Six pairs in 12 uncorrelated levels, with a repulsion that is offset near the Fermi level

A grain has 12 twofold levels at ε₁, …, ε₁₂ = 0, 0.4, 0.7, 1.5, 2.1, 2.3, 4.1, 6.7, 9, 9.5, 10.4, 11. With b_i† creating a pair in level i and n_i = b_i†b_i = 0 or 1, H = Σ 2ε_i n_i − Σ G_ij b_i†b_j, where G_ij = 0.5 if both i and j lie in 5…8, and −0.5 otherwise. Bound the lowest energy E of 12 electrons that are all paired (924 states).

Bounds are rounded outwards (lower ones down, upper ones up). Gaps come from the printed numbers.

The best single filling of six levels gives E ≤ 14 + 1 = 15. Second-order perturbation theory lowers that by 0.5²/3.6 + 0.5²/4 + 0.5²/4.2 + 0.5²/5.8 + … (36 terms) ≈ 0.794, to 14.206, which the bounds below show to be over E. ⟨H⟩ is linear in the positive matrix P_ij = ⟨b_i†b_j⟩ of trace 6, and a single pair's energies are ≥ 0.14, 0.93, 1.48, 2.64, …, so E ≥ 6·0.14 = 0.84. Yang's cap of 6·7/12 = 7/2 on P's eigenvalues gives E ≥ (7/2)·0.14 + (5/2)·0.93 ≥ 2.81.

Projected BCS gives E ≤ 14.416 and diagonalization gives E ≤ 14.135, a gain of 0.865 on the single filling, and gaps are shares of that. Minimizing ⟨H⟩ under more and more conditions that every state obeys (⪰ 0 marks a Gram matrix) gives lower bounds:
(1) P ⪰ 0, ⟨n_i⟩ ≤ 1 and Σ⟨n_i⟩ = 6 (78 moments, 20 ms): E ≥ 8.378, gap 666%. This optimum has |P(5,6)| = 1.00, above √((1 − ⟨n₅⟩)(1 − ⟨n₆⟩)) = √((1 − 1.00)(1 − 1.00)), which (2) forbids.
(2) Holes, ⟨b_i b_j†⟩ ⪰ 0 (78 moments, 20 ms): E ≥ 14.106, gap 3.4%.
(3) Positive density matrices for all 66 sets of two levels (144 moments, 0.1 s): E ≥ 14.106, no gain to these digits.
(4) ⟨n_i n_j⟩ ⪰ 0 and Σ_j ⟨n_i n_j⟩ = 6⟨n_i⟩ (144 moments, 0.1 s): E ≥ 14.106, no gain to these digits.
(5) The 24 matrices ⟨m b_i†b_j + (1 − m) b_j b_i†⟩ ⪰ 0, with m = n_k or 1 − n_k and i, j ≠ k (144 moments, 0.2 s): E ≥ 14.106, no gain to these digits.
(6) Both halves of (5) separately, with Σ_(k≠i,j) ⟨n_k b_i†b_j⟩ = 5 P_ij for i ≠ j (804 moments, 0.8 s): E ≥ 14.122, gap 1.5%.
At (5), dropping (2) gives 14.067, (3) gives 14.106 and (4) gives 14.106.

Some of the moments at some of these optima (uncertified), beside the trial states':
optimum | (1) | (2) | (4) | (6) | projected BCS | diagonalization
⟨n₁⟩ | 1.00 | 0.99 | 0.99 | 0.99 | 0.99 | 0.99
⟨n₃⟩ | 1.00 | 0.99 | 0.99 | 0.99 | 0.99 | 0.99
⟨n₄⟩ | 0.63 | 0.98 | 0.98 | 0.98 | 0.98 | 0.98
⟨n₅⟩ | 1.00 | 0.95 | 0.95 | 0.95 | 0.95 | 0.95
⟨n₆⟩ | 1.00 | 0.94 | 0.94 | 0.94 | 0.95 | 0.94
⟨n₇⟩ | 0.29 | 0.12 | 0.12 | 0.11 | 0.11 | 0.11
⟨n₈⟩ | 0.07 | 0.03 | 0.03 | 0.03 | 0.02 | 0.02
⟨n₉⟩ | 0.00 | 0.005 | 0.005 | 0.005 | 0.0004 | 0.004
⟨n₁₀⟩ | 0.00 | 0.004 | 0.004 | 0.004 | 0.0003 | 0.004
⟨n₁₂⟩ | 0.00 | 0.003 | 0.003 | 0.003 | 0.0002 | 0.003
P(6,1) | −0.76 | −0.02 | −0.02 | −0.02 | −0.02 | −0.02
P(6,5) | 1.00 | 0.06 | 0.06 | 0.05 | 0.05 | 0.05
P(6,7) | 0.54 | 0.21 | 0.21 | 0.20 | 0.20 | 0.20
P(6,8) | 0.27 | 0.10 | 0.10 | 0.09 | 0.10 | 0.09
P(6,12) | 0.00 | −0.03 | −0.03 | −0.03 | −0.01 | −0.03
P's top eigenvalue | 4.38 | 1.20 | 1.20 | 1.19 | 1.19 | 1.18

In all, E is 14.122 to 14.135, with the lower bound from step (6), whose own certificate isn't printed. Other sectors are bounded by separate runs of step (6) and of the trial states. A single electron added to level 7 blocks it and brings ε = 4.1, for an energy of 18.660 to 18.662, while 6 pairs have 14.122 to 14.135 and 7 have 22.093 to 22.097. The first minus the mean of the other two, an odd–even difference, is 0.544 to 0.555, so an unpaired electron in this level costs energy.